Torsional levels of carbamic acid

Let φ be the O–C–O–H dihedral angle of carbamic acid (SMILES NC(=O)O). In cm⁻¹, on 2π-periodic functions,

H = −(d/dφ)F(d/dφ) + V, F = 21.6 − 0.6 cos φ,
V = 2356 − 1139 cos φ − 1184 cos 2φ − 129 cos 3φ + 105 cos 4φ − 58 cos 5φ + 49 cos 6φ.

V was fitted to MP2/def2-TZVPP energies along a relaxed scan (rms error 40 cm⁻¹), and F to the inverse reduced moment of inertia; the rounded numbers define H. Let E₀ < E₁ < … be the levels whose states are even in φ. Bound the ground level E₀ and the spacings above it, and find what they prove about the shape of carbamic acid. All claims are about this model, not about experiment.

Bounds, including derived ones, the tabulated min U and any figure marked "at least", are rounded outwards (lower ones down, upper ones up). Percentages come from the printed numbers.

Between 0° and 180°, V peaks at 102° (3704.2) and 180° (2652.0). The well at 0° has V = 0.00 and V″ = 5042.0, so its harmonic quantum is √(2·21.000·5042.0) = 460.18 and its harmonic ground level 230.09. The well at 157° has V = 2563.58 and V″ = 3725.6, so its harmonic quantum is √(2·22.153·3725.6) = 406.28 and its harmonic ground level 2766.72.

For any S(φ), Barta's inequality with exp S gives E₀ ≥ min U, where U = V − (FS′)′ − FS′². A cosine series S makes U a polynomial in cos φ, whose minimum is checked by Sturm's theorem.

S = 11 cos φ gives U ≈ 1049.20 − 883.25 cos φ + 116.20 cos 2φ − 147.15 cos 3φ + 105.00 cos 4φ − 58.00 cos 5φ + 49.00 cos 6φ, with the minimum 228.70 at 11°.

S = 12.54 cos φ − 0.37 cos 2φ gives a U with the minima 230.14 at 12° and 234.79 at 94°.

S = 2.61909 cos φ + 4.28589 cos 2φ − 0.9591 cos 3φ gives a U with the minima 233.7184 at 9°, 233.7187 at 28° and 765 at 143°.

cosines in S | best min U found | distance to the upper bound 233.780442, relative to the zero-point energy 234 | time
1 | 228.6 | 2.2% | 80 ms
2 | 230.1 | 1.6% | 100 ms
3 | 233.718 | 0.027% | 200 ms
4 | 233.747 | 0.014% | 300 ms
6 | 233.78010 | 0.00015% | 500 ms

Excited levels need another argument. Keep cos mφ for m ≤ M. Within the omitted waves H ≥ 21m², and only the first 6 of them couple back, so a finite matrix bounds every level from below. That floor passes E₃ only from m ≈ √(2672/21) = 11.3. The upper ends are Ritz values, and the results after this table use M = 24. Rows that would repeat the one above are left out.

M | E₀ | E₃ | time
8 | [232.3, 234.7] | [1977, 2673] | 8 ms
12 | [233.78035, 233.78055] | [2672.3369, 2672.3467] | 10 ms
16 | [233.780440, 233.780442] | [2672.345612, 2672.345614] | 20 ms
20 | [233.780441, 233.780442] | [2672.345613, 2672.345614] | 20 ms

In this table Barta's bound with 4 cosines is passed at M = 12. The lowest harmonic level, 230.09, is too low by at least 3.6.

With E₁ in [1173.8266, 1173.8267], the spacing E₁ − E₀ is 940.04 to 940.05. The same truncation works in the other sector, where the bounds are subtracted before rounding. Among sin mφ, the lowest level is 470.26 to 470.27 above E₀. E₀ is about 2418.2 below the lowest peak, at 180°.

Which levels belong to the well at 157°? A Ritz vector's residual, over the certified distance to the neighbouring levels, bounds the error in any probability (Davis–Kahan), here by 2×10⁻⁶. The weights from 102° to 180°, with its symmetric images, are:

level | energy | weight
E₀ | [233.780441, 233.780442] | ≤ 0.001
E₁ | [1173.8266, 1173.8267] | ≤ 0.001
E₂ | [2071.0161, 2071.0162] | ≤ 0.001
E₃ | [2672.345613, 2672.345614] | ≥ 0.999

So E₃ is the first of these levels to lie mostly in that range, and it is below the well's rim, 3704.2. That conformer of carbamic acid is 2438.5 to 2438.6 cm⁻¹ above the ground level. Against the well at 0°, the minima alone would say 2563.58, and the harmonic levels 2536.63.

Gaps and ratios use the printed bounds unless stated. Intermediate decimals and uncertified values are each rounded from full precision.